From density inequalities to an energy bound: Cm²⁹⁺

The curium ion Cm²⁹⁺ has 67 electrons and a fixed nucleus, with H = Σᵢ(−½∇ᵢ² − 96/rᵢ) + W (continuum, nonrelativistic, atomic units), where W sums 1/rᵢⱼ over 2211 pairs. A state with density ρ has kinetic energy T ≥ K∫ρ^(5/3) with K = 2.235 (Lieb–Thirring, with Frank, Hundertmark, Jex and Nam's constant), and ⟨W⟩ ≥ D(ρ) − C∫ρ^(4/3) with C = 1.68 (Lieb–Oxford), where D is the Hartree energy. Use them to bound Cm²⁹⁺'s lowest energy E.

Bounds are rounded outwards (lower ones down, upper ones up). Gaps and percentages come from the printed numbers.

The Hartree–Fock determinant [Kr] 4d¹⁰ 4f¹⁴ 5s² 5p⁵ ²P° gives E ≤ −28044. It has T = 28044 against K∫ρ^(5/3) = 20871, and a repulsion 432 below its Hartree energy against the allowance C∫ρ^(4/3) = 945 (ρ spherically averaged). So Lieb–Thirring gives away 7173, or 26% of T, and Lieb–Oxford 513.

Without W, Lieb–Thirring gives E ≥ −1.471 × 96² × 67^(1/3) ≥ −55062, where the exact shells give −96²(2/2 + 8/8 + 18/18 + 32/32 + 7/50) ≥ −38155. To keep W, use D(ρ) ≥ ∫Vρ − D(σ), which drops D(ρ − σ) ≥ 0. Here σ is a sum of Gaussians of charges q and radii a, with the potential V = Σq erf(r/a)/r. Then E ≥ 67μ − D(σ) + ∫min[Kρ^(5/3) − Cρ^(4/3) − (96/r − V + μ)ρ], minimized over ρ at each point. With (q, a) = (1.1, 0.0061), (6.5, 0.029), (21.4, 0.092), (38.1, 0.26) and μ = −44, E ≥ −42510. That is still 4355 below the bare shells.

Instead, apply Lieb–Thirring only to a share ε of T, just to tame the concave term, and keep the rest exact. As f(ρ) = εKρ^(5/3) − Cρ^(4/3) ≥ −C²ρ/(4εK), that costs about εT + 67C²/(4εK) = 28044ε + 21.2/ε, which suggests ε ≈ 0.027. The full bound is best at ε = 0.027, which leaves 67 electrons in h = −0.4865∇² − 96/r + V − C²/(0.108K), a shift of about 11.7. Then (q, a) = (1.2, 0.0088), (5, 0.034), (14.7, 0.093), (33.8, 0.25), (12.4, 0.49) gives D(σ) ≤ 8966.72 (the unrounded sum of self-energies near 65.3, 293, 927, 1823, 125 and cross terms near 193, 213, 183, 34.3, 838, 756, 142, 2102, 412, 860) and, per electron, the lower bounds 1s² −4149.38, 2s² −753.75, 2p⁶ −730.36, 3s² −220.08, 3p⁶ −208.79, 3d¹⁰ −187.93, 4s² −84.39, 4p⁶ −79.18, 4d¹⁰ −69.52, 4f¹⁴ −56.17, 5s² −46.31, 5p⁵ −44.09, so E ≥ −20199.13 − 8966.72 ≥ −29166.

A better line under f is a tangent to its convex envelope g, taken at the local value of σ: f(ρ) ≥ g(σ) + g′(σ)(ρ − σ). For ε = 0.038, g = f above ρ = (C/(2εK))³ = 968, where the determinant has about 18 electrons. Now h = −0.481∇² − 96/r + V + g′(σ), with (q, a) = (0.19, 0.0049), (1.2, 0.011), (5.2, 0.037), (14.4, 0.095), (34.3, 0.25), (11.7, 0.5). The tables give its terms at a few radii (adding V's parts as rounded), and then its filled levels beside the unscreened ones.

r | σ | V | g′(σ)
0.01 | 95900 | 19 + 96 + 155 + 170 + 155 + 26 = 621 | 194
0.02 | 23000 | 9 + 59 + 144 + 169 + 154 + 26 = 561 | 50.8
0.05 | 5650 | 4 + 24 + 98 + 156 + 153 + 26 = 461 | 5.01
0.1 | 1360 | 2 + 12 + 52 + 124 + 147 + 26 = 363 | −7.44
0.2 | 258 | 0.9 + 6.0 + 26.0 + 71.8 + 127.3 + 25.1 = 257.1 | −8.31
0.5 | 13.4 | 0.4 + 2.4 + 10.4 + 28.8 + 68.3 + 19.7 = 130.0 | −8.31
1 | 0.308 | 0.2 + 1.2 + 5.2 + 14.4 + 34.3 + 11.6 = 66.9 | −8.31

subshell | electrons | −96²/(1.924n²) | determinant's orbital energy | level ≥
1s | 2 | −4790 | −4089 | −4030.65
2s | 2 | −1198 | −747 | −740.39
2p | 6 | −1198 | −724 | −720.12
3s | 2 | −532 | −215 | −216.16
3p | 6 | −532 | −204 | −205.99
3d | 10 | −532 | −183 | −186.86
4s | 2 | −299 | −77.6 | −81.36
4p | 6 | −299 | −72.2 | −76.45
4d | 10 | −299 | −62.2 | −67.16
4f | 14 | −299 | −48.4 | −53.99
5s | 2 | −192 | −36.5 | −43.30
5p | 5 | −192 | −34.0 | −41.16

With D(σ) ≤ 8955.37 (the unrounded sum of self-energies near 2.94, 52.2, 292, 871, 1877, 109 and cross terms near 21.4, 29.9, 32.5, 29.4, 5.02, 182, 204, 186, 31.7, 829, 796, 137, 2084, 374, 810) and ∫[σg′(σ) − g(σ)] ≤ 273.79, E ≥ −19740.94 − 8955.37 − 273.79 ≥ −28971. Other shares, with σ refitted, give:

ε | constant shift: E ≥ | tangent: E ≥ | gain
0.009 | −30218 | −30213 | 5
0.02 | −29238 | −29167 | 71
0.08 | −30282 | −29183 | 1099
0.2 | −34626 | −30129 | 4497

Evaluating each step in the determinant splits the gap (uncertified):

step | constant, ε = 0.027 | tangent, ε = 0.038
Lieb–Oxford | 513 | 513
Lieb–Thirring on εT | 194 | 273
replacing f by a line | 402 | 131
D(ρ − σ) | 1 | 1
the rest (orbital relaxation, mesh and rounding) | 12 | 9

The pointwise, constant and tangent bounds miss the determinant by 52%, 4.0% and 3.3% of its energy. In the last, Lieb–Oxford causes 55% of the gap. The bound −28971 closes 91% of the bare shells' gap. Onsager's smearing, which needs no share of T, gives the best bound, E ≥ −28460. The pointwise, constant and tangent bounds took 0.5, 1 and 8 seconds, but the constant one started from the σ of Onsager's bound, which took 7.